The ground-state spin of Fe₆Cr as a vertex-sharing double cubane

Sites 1, 2, 3, 5, 6, 7 are Fe³⁺ (s = 5/2); site 4 is Cr³⁺ (s = 3/2). H = Σ J Sᵢ·Sⱼ over 12 bonds (model values, cm⁻¹):
J = 20 on 1–2, 1–3, 1–4, 2–3, 2–4, 3–4, 4–5, 4–6, 4–7, 5–6, 5–7, 6–7
Without diagonalizing, which total spin from 1/2 to 33/2 has the least energy E(S)? M is the total Sᶻ.

Bounds are rounded outwards (lower ones down, upper ones up). Differences and the percentage come from the printed bounds.

Lieb–Mattis fails on the loop 1–2–3–1, with its 3 antiferromagnetic bonds. A best collinear state turns 2, 4, 5 down and frustrates 1–3, 2–4, 4–5, 6–7, for an energy −1200 + 2×400 = −400 and |M| = 7/2.

S(A) sums the spins on the sites A, and a ⊗ b → c gives the sizes of two spins and of their sum. In a coupled state Sᵢ acts as gᵢS(A) (projection theorem), with g = 1 at first. Joining A to B adds the energy K times the product S(A)·S(B), where K = Σ J gᵢgⱼ over the bonds between them:
  S₁ with S₂, 5/2 ⊗ 5/2 → 3: product (12 − 8.75 − 8.75)/2 = −2.75, K = 20, energy −55; g scales by 1/2 and 1/2.
  S(1,2) with S₃, 3 ⊗ 5/2 → 1/2: product (0.75 − 12 − 8.75)/2 = −10, K = 2×20×(1/2) = 20, energy −200; g scales by (12 − 10)/0.75 = 8/3 and −5/3.
  S₅ with S₆, 5/2 ⊗ 5/2 → 1: product (2 − 8.75 − 8.75)/2 = −7.75, K = 20, energy −155; g scales by 1/2 and 1/2.
  S(5,6) with S₇, 1 ⊗ 5/2 → 3/2: product (3.75 − 2 − 8.75)/2 = −3.5, K = 2×20×(1/2) = 20, energy −70; g scales by (2 − 3.5)/3.75 = −2/5 and 7/5.
  S(1,2,3) with S(5,6,7), 1/2 ⊗ 3/2 → 2: product (6 − 0.75 − 3.75)/2 = 0.75, K = 0, energy 0; g scales by (0.75 + 0.75)/6 = 1/4 and 3/4.
  S(1,2,3,5,6,7) with S₄, 2 ⊗ 3/2 → 1/2: product (0.75 − 6 − 3.75)/2 = −4.5, K = 2×20×(1/3) + 20×(−5/12) + 2×20×(−3/20) + 20×(21/20) = 20, energy −90.
So min E ≤ −55 − 200 − 155 − 70 − 90 = −570, with S = 1/2. DMRG finds nothing lower, which leaves E(1/2) ≤ −570. Any sector with a lower bound above that is out.

Split H − 20M into solvable pieces, whose minima add up to a lower bound. M′ is a piece's own M:
  10 S(1,2,3,4)² − 20M′ is least at spin 0: 10×0 − 20×0 = 0; likewise S(4,5,6,7)²
The pieces' fields total 20 on 1, 2, 3, 5, 6, 7; 2×20 = 40 on 4. The field in excess on single spins costs at most 20×(3/2) = 30. Subtract the squares' s(s+1) terms, 600. The sum is −30 − 600 = −630, so at M = S, E(S) ≥ −630 + 20S. That reaches −570 at S ≈ 3.00, and excludes S ≥ 7/2.

A moment bound minimizes ⟨H⟩ requiring only ⟨O†O⟩ ≥ 0 for spin polynomials O of a given degree (at degree 3, scalars and vectors on connected sites), and that S² acts as S(S+1) in the moments used. Optimality adds two facts about a sector's lowest state: ⟨[H, Sᵢ·Sⱼ×Sₖ]⟩ = 0, and ⟨[O, [H, O]]⟩ ≥ 0 for O = Σ c Sᵢ·Sⱼ. Certified bounds on E(S) (costs are for S = 1/2), with a dash where one wasn't run:
S | multiplets | degree 1 (3 moments, <0.1 s) ≥ | degree 2 (19, <0.1 s) ≥ | + optimality (19, <0.1 s) ≥ | + degree 3 (62, 0.2 s) ≥ | trial ≤
1/2 | 790 | −594.28 | −575.08 | −575.08 | −575.08 | −570.00
3/2 | 1476 | −600.01 | −570.48 | −570.48 | −570.01 | −569.99
5/2 | 1974 | −594.79 | −555.60 | – | – | –
At S = 1/2 the degree 3 minimization didn't converge, so the previous column's bound is repeated.
The spins not listed are already excluded.

Degree 1 removes none; degree 2 removes S = 5/2; optimality removes none; degree 3 removes none. E(1/2) is enclosed to 5.08 cm⁻¹ (0.89% of 570). The bounds don't decide between S = 1/2 and 3/2. The trial energy for S = 3/2 is within 0.01 cm⁻¹ of that for 1/2, and E(3/2) is enclosed to 0.02. The collinear 7/2 is ruled out.

Uncertified, symmetrized ⟨Sᵢ·Sⱼ⟩ at S = 1/2 in the last relaxation (trial state in brackets), for one bond of each symmetry class: −4.04 (−4.00) on 1–2, −0.75 (−0.75) on 1–4.